Lowest energy at 5 flux quanta per cell in a hexagonal lattice with plane group p3m1

A spinless charge in the infinite plane has H = (−i∇ − A)² + V, with

V = −0.2 C₁
C₁ = sin x − sin y − sin(x − y)

The coordinates are the phases bᵢ·r of the cell's reciprocal basis, so ∇² = ∂x² + ∂x∂y + ∂y², with energies in units of ħ²b₁²/2m. Reciprocal vectors G = (h, j) have integer entries, and |G|² = h² + hj + j². Lengths are in units of 1/b₁. The field B = curl A is uniform, and B times the cell's area is 2π × 5. Bound the bottom E₀ of the spectrum.

Bounds are rounded outwards (lower ones down, upper ones up) unless marked ≈, and the factors exp(−X/2) and √(1 − exp(−X)) below are rounded up. Percentages come from the printed numbers.

The cell's area is 4π²/√0.75, so B ≈ 0.6891611, and without V the Landau levels are (2n + 1)B. Term by term V ≥ −(0.2×3) = −0.6, and subdividing the cell proves V ≥ v = −0.52. Hence E₀ ≥ B + v ≥ 0.169. By the diamagnetic inequality, E₀ is also at least its value with no field, which plane waves put above −0.060. To mix the two, let K = (−i∇ − A)² ≥ B and write H = 0.8K + (0.2K + V). The bracket is at least the bottom of −0.2∇² + V, which plane waves put above −0.228. So E₀ ≥ 0.8B − 0.228 ≥ 0.323, better than either.

Let P project on the lowest Landau level. It turns a wave exp(iG·r) into exp(−X/2) times a unitary, with X = |G|²/2B. These are the waves of V and V²:

wave | G² | sum of coefficients' sizes ≤ | X | exp(−X/2) ≤
C₁ | 1 | 3 | 0.726 | 0.696
C₂ = cos x + cos y + cos(x − y) | 1 | 3 | 0.726 | 0.696
C₃ = cos(2x − y) + cos(x − 2y) + cos(x + y) | 3 | 3 | 2.18 | 0.337
C₄ = cos 2x + cos 2y + cos(2x − 2y) | 4 | 3 | 2.90 | 0.235

So ‖PVP‖ ≤ 0.6×0.696 = 0.4176. Each wave leaks out of the level with amplitude √(1 − exp(−X)), so the squared coupling to higher levels is at most (0.6×0.719)² ≤ 0.187. It's also at most ‖PV²P‖, and
V² = 0.06 − 0.04 C₂ + 0.04 C₃ − 0.02 C₄
makes that at most 0.06 + 0.12×0.696 + 0.12×0.337 + 0.06×0.235 ≤ 0.199. The two blocks of H are at least B − 0.4176 ≥ 0.2715 and 3B + v ≥ 1.5474. The 2×2 matrix with that diagonal and squared coupling 0.187 gives E₀ ≥ 0.138, which is no improvement. From above, the level's Gaussian state damps each wave by exp(−X). Centred at (2/3, 4/3)π, where C₁ ≈ 2.60, it gives E₀ ≤ 0.438.

The unitaries for (1, 0) and (0, 1) commute up to exp(±2πi × 1/5), so they reduce to 5×5 clock and shift matrices, times phases exp(iθ₁) and exp(iθ₂). Now let P keep N levels. At each θ, Ritz's method gives an upper bound. Any E < (2N + 1)B + v is a lower one if no eigenvalue falls below it on subtracting [PV²P − (PVP)²]/[(2N + 1)B + v − E] (Schur). The best state's energy is stationary in θ, so a grid of half-spacing δ misses it by at most ½Σ|V(G)|(|h| + |j|)²δ² ≈ 0.600δ², an allowance that the lower bounds include.

N | (2N + 1)B + v | E₀ ≥ | E₀ ≤ | width/(B − E₀) | allowance for θ | time
1 | 1.55 | 0.400 | 0.433 | 12% | 0.00073 | 0.3 s
2 | 2.93 | 0.4107 | 0.4146 | 1.4% | 8.1×10⁻⁵ | 1.8 s
4 | 5.68 | 0.41158 | 0.41173 | 0.054% | 8.1×10⁻⁵ | 2.5 s
8 | 11.20 | 0.411590 | 0.411673 | 0.030% | 8.1×10⁻⁵ | 4.4 s

So 0.411590 ≤ E₀ ≤ 0.411673, and the lattice lowers the energy by between 0.277488 and 0.277572. The lowest level's upper bound alone finds 92% of the proved 0.277488. At other fields:

flux quanta | B | E₀ | B − E₀
0 | 0 | [−0.060, −0.059] | [0.059, 0.060]
3 | 0.4135 | [0.201, 0.202] | [0.211, 0.213]
5 | 0.6891611 | [0.411590, 0.411673] | [0.277488, 0.277572]
10 | 1.3783 | [1.009, 1.010] | [0.368, 0.370]